Two-mode Dicke model of 50 + 2 qubits

Qubits with Pauli matrices X, Y, Z form groups of N = 50 and 2, and Σₛ sums over group s. They couple to two untruncated modes through q = a + a†, q′ = b + b† and yₛ = ΣₛXᵢ/√Nₛ. In units of a's quantum,
H = a†a + b†b + 0.25Σ₁Zᵢ + 0.5Σ₂Zᵢ + 0.6qy₁ + 0.4qy₂ + 0.4q′y₂.
Enclose the ground energy E over all spin sectors, and ⟨q²⟩.

Bounds are rounded outwards (lower ones down, upper ones up), and product states' energies are rounded up. Gaps come from the printed numbers.

With |A|² = A†A, a†a = |a − a†|²/4 + q²/4 − 1/2, so the commuting coordinates x = (q, q′, y₁, y₂) have the potential xᵀKx/4, with K = [1, 0, 1.2, 0.8; 0, 1, 0, 0.8; 1.2, 0, 0, 0; 0.8, 0.8, 0, 0]. The qubits' splittings are Δ = 0.5, 1. If each group were an oscillator (Holstein–Primakoff), the squared frequencies would be the eigenvalues of diag(1, 1, 0.5, 1)(K + diag(0, 0, 0.5, 1)), so z⁴ − 3.25z³ + 1.75z² + 1.29z − 0.3292 = 0 and z ≈ −0.519, 0.216, 1.31, 2.24. A negative root means that ⟨X⟩ = 0 is unstable at large N, so there is no estimate. A product state with ⟨X⟩ = 0.952, 0.986, and each mode in its best Gaussian state, gives E ≤ −25.4342. Ritz's method on 19488 permutation-symmetric states about it gives E ≤ −25.4489, a gain of C ≈ 0.0147.

From below, subtract |A|²/4 for one operator A on each mode and each qubit, as if the ground state were a Gaussian in x.
For a: A = (a − a†) + 0.9868q − 0.0019q′ + 1.1908y₁ + 0.7541y₂. Its commutator leaves (0.9868 − 1)/2 = −0.0066.
For b: A = (b − b†) − 0.0019q + 0.9983q′ + 0.0213y₁ + 0.6821y₂. Its commutator leaves (0.9983 − 1)/2 = −0.00085.
For a qubit of group 1: A = −icY + 1.2801(X − y₁/√50) + (0.1485q + 0.0026q′ + 0.3138y₁ − 0.5227y₂)/√50. Its own X has the weight 1.2801 + (0.3138 − 1.2801)/50 = 1.260774, so c = 0.5/1.260774 ≈ 0.39658 makes the commutator supply 0.25Z. In the sum over the group, Σ(X − y/√N)² = N − y² and its cross terms cancel, so the group costs 50(c² + 1.2801²)/4 ≤ 22.4492.
For a qubit of group 2: A = −icY + 2.434(X − y₂/√2) + (0.0627q + 0.0567q′ − 0.3484y₁ + 2.1486y₂)/√2. Its own X has the weight 2.434 + (2.1486 − 2.434)/2 = 2.2913, so c = 1/2.2913 ≈ 0.43643, and the cost is 2(c² + 2.434²)/4 ≤ 3.0575.
Let W's rows be the linear forms in x that end each A. What is left of K is
K + diag(0, 0, 1.2801², 2.434²) − WᵀW = [0.00023861, −0.0001695, 0.00020441, 0.00005384; −0.0001695, 0.00017185, −0.00006287, 0.00002576; 0.00020441, −0.00006287, 0.00034468, 0.00008449; 0.00005384, 0.00002576, 0.00008449, 0.00073153].
That is positive semidefinite, with the nonzero pivots 2.4e-4, 5.1e-5, 3.8e-5, 5.3e-4, so E ≥ −0.0066 − 0.00085 − 22.4492 − 3.0575 = −25.51415.

With more digits, and with parts of W left out:
restriction | lower bound | gap/C | time
no x in the modes' A (adiabatic) | −26.435 | 67 | 10 ms
W diagonal | −26.578 | 77 | 10 ms
no q or q′ in the qubits' A | −25.520 | 4.8 | 20 ms
no y in the modes' A | −25.956 | 34 | 10 ms
no restriction | −25.5116 | 4.3 | 20 ms

Re-optimized squares give H + 0.01q² ≥ −24.6946 and H − 0.01q² ≥ −26.4027. Subtracting E ≤ −25.4489 and dividing shows 75.43 ≤ ⟨q²⟩ ≤ 95.38 in the ground state, where a's vacuum has 1.

With one thing changed, and C taken afresh in each row:
change | product state's ⟨X⟩ | its energy | oscillator estimate | E | gap/C
mode–qubit couplings × 0.25 | 0, 0 | −13.500000 | −13.526722 | [−13.526614, −13.526577] | 0.0014
× 0.5 | 0, 0 | −13.5000 | −13.6588 | [−13.6499, −13.6462] | 0.025
× 0.75 | 0.844, 0.947 | −16.718 | unstable | [−16.847, −16.757] | 2.3
× 1.5 | 0.991, 0.997 | −53.6270 | unstable | [−53.6635, −53.6308] | 8.6
× 2 | 0.997, 0.999 | −94.2590 | unstable | [−94.2800, −94.2604] | 14
each N × 4 | 0.952, 0.986 | −101.737 | unstable | [−101.813, −101.751] | 4.4
each N × 20 | 0.952, 0.986 | −508.685 | unstable | [−508.762, −508.700] | 4.1